30 strictly correlated electrons in a harmonic dot

In the continuous plane, 30 electrons have the angle-averaged density ρ of oscillator orbitals of unit length, with four internal states. By radial nodes and angular momentum, the occupations are 4 in (0, 0), 8 in (0, 1), 4 in (1, 0), 8 in (0, 2) and 6 in (1, 1). Pairs at distance d repel with w = 1/d. V is the least mean repulsion of any plan, a joint distribution of the 30 positions with density ρ.

Bounds on V and on integrals are rounded outwards (lower ones down, upper ones up), and percentages come from the printed numbers unless stated otherwise. The tangent's constant term is rounded down.

For a closed-form bound, project each position stereographically to a unit vector X in three dimensions, with r = 1.2 on the equator. Then 1/d = cc′/|X − X′| for c² = 2.4/(1.44 + r²). By its tangent in |X − X′|² near 1.45², 1/|X − X′| is at least 0.7064 + 0.328 X·X′. The pair sums are squares of Σc and ΣcX less self-terms, and a mean square is at least the squared mean. With ∫ρc ≥ 25.24, ∫ρc² ≤ 22.59 and |∫ρcX| ≥ 0.34, this gives V ≥ ½[0.7064(25.24² − 22.59) + 0.328(0.34² − 22.59)] ≥ 213.

Upper bounds. The mean number N(r) within r is 1, 2, … at r = 0.349, 0.491, 0.601, 0.694, 0.779, 0.858, 0.933, 1.01, 1.08, 1.14, 1.21, 1.28, 1.35, 1.41, 1.48, 1.54, 1.61, 1.67, 1.74, 1.80, 1.87, 1.94, 2.01, 2.09, 2.17, 2.27, 2.38, 2.52, 2.73. Cut ρ into 3000 thin annuli of equal weight, deal them into 100 equally likely configurations, optimize each one's angles and rotate it at random. Placing electrons at N(r) = t, 1 + t, 2 + t, … for 0 < t < 1 gives V ≤ 261.811, the zigzag t, 2 − t, 2 + t, 4 − t, 4 + t, … gives 261.722, and annealing the deal gives 261.437 (20 s).

Lower bounds. Suppose w ≥ g = u(r) + u(r′) + Σ_{l≤L} K_l(r, r′) cos lθ at all radii and mutual angles θ, where each kernel K_l is positive semidefinite. Summed over all pairs and self-pairs, its term is a sum of squared multipole moments, which average at least those of ρ (zero for l > 0). So V ≥ 29∫ρu + ½∬ρρK₀ − ½Σ∫ρK_l(r, r). A semidefinite program finds g in 22 radial splines, and interval arithmetic checks it everywhere, lowering it slightly where needed. Gaps to the best plan are relative to its repulsion:
L | unknowns | V ≥ | gap | time | g at r = r′ = 1.5
0 | 253 | 165.512 | 37% | 4 s | 0.333
1 | 506 | 216.410 | 17% | 7 s | 0.471 + 0.225 cos θ
2 | 759 | 238.141 | 8.9% | 7 s | 0.554 + 0.344 cos θ + 0.123 cos 2θ
3 | 1012 | 248.941 | 4.8% | 10 s | 0.611 + 0.427 cos θ + 0.191 cos 2θ + 0.073 cos 3θ
4 | 1265 | 254.680 | 2.6% | 12 s | 0.654 + 0.497 cos θ + 0.249 cos 2θ + 0.121 cos 3θ + 0.049 cos 4θ
6 | 1771 | 259.530 | 0.73% | 21 s | 0.712 + 0.591 cos θ + 0.332 cos 2θ + 0.191 cos 3θ + 0.106 cos 4θ + 0.053 cos 5θ + 0.020 cos 6θ
8 | 2277 | 260.922 | 0.20% | 31 s | 0.744 + 0.647 cos θ + 0.380 cos 2θ + 0.234 cos 3θ + 0.142 cos 4θ + 0.083 cos 5θ + 0.044 cos 6θ + 0.020 cos 7θ + 0.007 cos 8θ
12 | 3289 | 261.223 | 0.082% | 59 s | 0.760 + 0.676 cos θ + 0.406 cos 2θ + 0.257 cos 3θ + 0.163 cos 4θ + 0.101 cos 5θ + 0.060 cos 6θ + 0.033 cos 7θ + 0.017 cos 8θ + 0.007 cos 9θ + 0.003 cos 10θ + 0.001 cos 11θ
Terms of g under 0.0005 in size are left out.

So 261.223 ≤ V ≤ 261.437. What follows is uncertified. In the best plan, multipole fluctuations account for 2% of the unrounded gap (l = 1), 3% (l = 2), 2% (l = 3), 2% (l = 4), 3% (l = 5), 2% (l = 6) and 3% (l = 7). The rest is any other l, w − g on the plan's pairs, and discretization.

The bound's derivative approximates the Kantorovich potential v = δV/δρ; a trap −v would balance the repulsion. The last three columns are averages over the best plan, for an electron at r and for the count within r:
r | N(r) | ρ | v − v(3.1) | r² × outward force | distance to nearest neighbour | count's variance
0.16 | 0.21 | 2.6 | 14.8 | 0.02 | 0.62 | 0.2
0.27 | 0.59 | 2.6 | 14.7 | 0.11 | 0.64 | 0.2
0.68 | 3.84 | 2.6 | 13.5 | 1.86 | 0.63 | 0.2
0.93 | 6.96 | 2.3 | 12.4 | 4.61 | 0.65 | 0.4
1.2 | 10.81 | 2.0 | 10.8 | 8.94 | 0.69 | 0.9
1.4 | 13.81 | 1.7 | 9.51 | 12.94 | 0.70 | 1.1
1.6 | 16.90 | 1.5 | 8.17 | 17.46 | 0.76 | 0.7
1.8 | 19.98 | 1.3 | 6.80 | 22.29 | 0.79 | 1.0
2 | 22.86 | 1.1 | 5.44 | 26.43 | 0.85 | 1.1
2.3 | 26.32 | 0.65 | 3.58 | 30.34 | 0.98 | 0.5
2.9 | 29.48 | 0.11 | 0.722 | 32.33 | 1.3 | 0.2
3.1 | 29.77 | 0.052 | 0 | 32.44 | 1.4 | 0.2

How closely the rounded series for g follow w at r = r′ = 1.5 (rounded and not yet lowered, they can slightly exceed it):
θ | w | L = 1 | L = 2 | L = 4 | L = 12
15° | 2.554 | 0.688 | 0.993 | 1.460 | 2.028
30° | 1.288 | 0.666 | 0.913 | 1.184 | 1.285
45° | 0.871 | 0.630 | 0.797 | 0.871 | 0.866
60° | 0.667 | 0.584 | 0.665 | 0.633 | 0.667
75° | 0.548 | 0.529 | 0.537 | 0.506 | 0.548
90° | 0.471 | 0.471 | 0.431 | 0.454 | 0.471
105° | 0.420 | 0.413 | 0.358 | 0.420 | 0.420
120° | 0.385 | 0.359 | 0.321 | 0.378 | 0.384
150° | 0.345 | 0.276 | 0.318 | 0.324 | 0.344
180° | 0.333 | 0.246 | 0.333 | 0.334 | 0.334

Each program's dual is a relaxed pair distribution. In any plan 30 + 2⟨Σ_{i<j} cos lθ⟩ is a mean square, but these distributions need to keep it nonnegative only for l ≤ L:
l | L = 1 | L = 2 | L = 4 | L = 12 | plan
1 | 0.1 | 0.1 | 0.2 | 0.1 | 0.1
2 | −831 | 0.7 | 0.4 | 1.2 | 1.1
3 | 115 | −814 | 2.7 | 2.0 | 1.0
4 | 872 | 132 | 3 | 0.7 | 1.5
5 | −108 | 90 | −732 | 6 | 3
6 | −780 | 827 | 165 | 12 | 11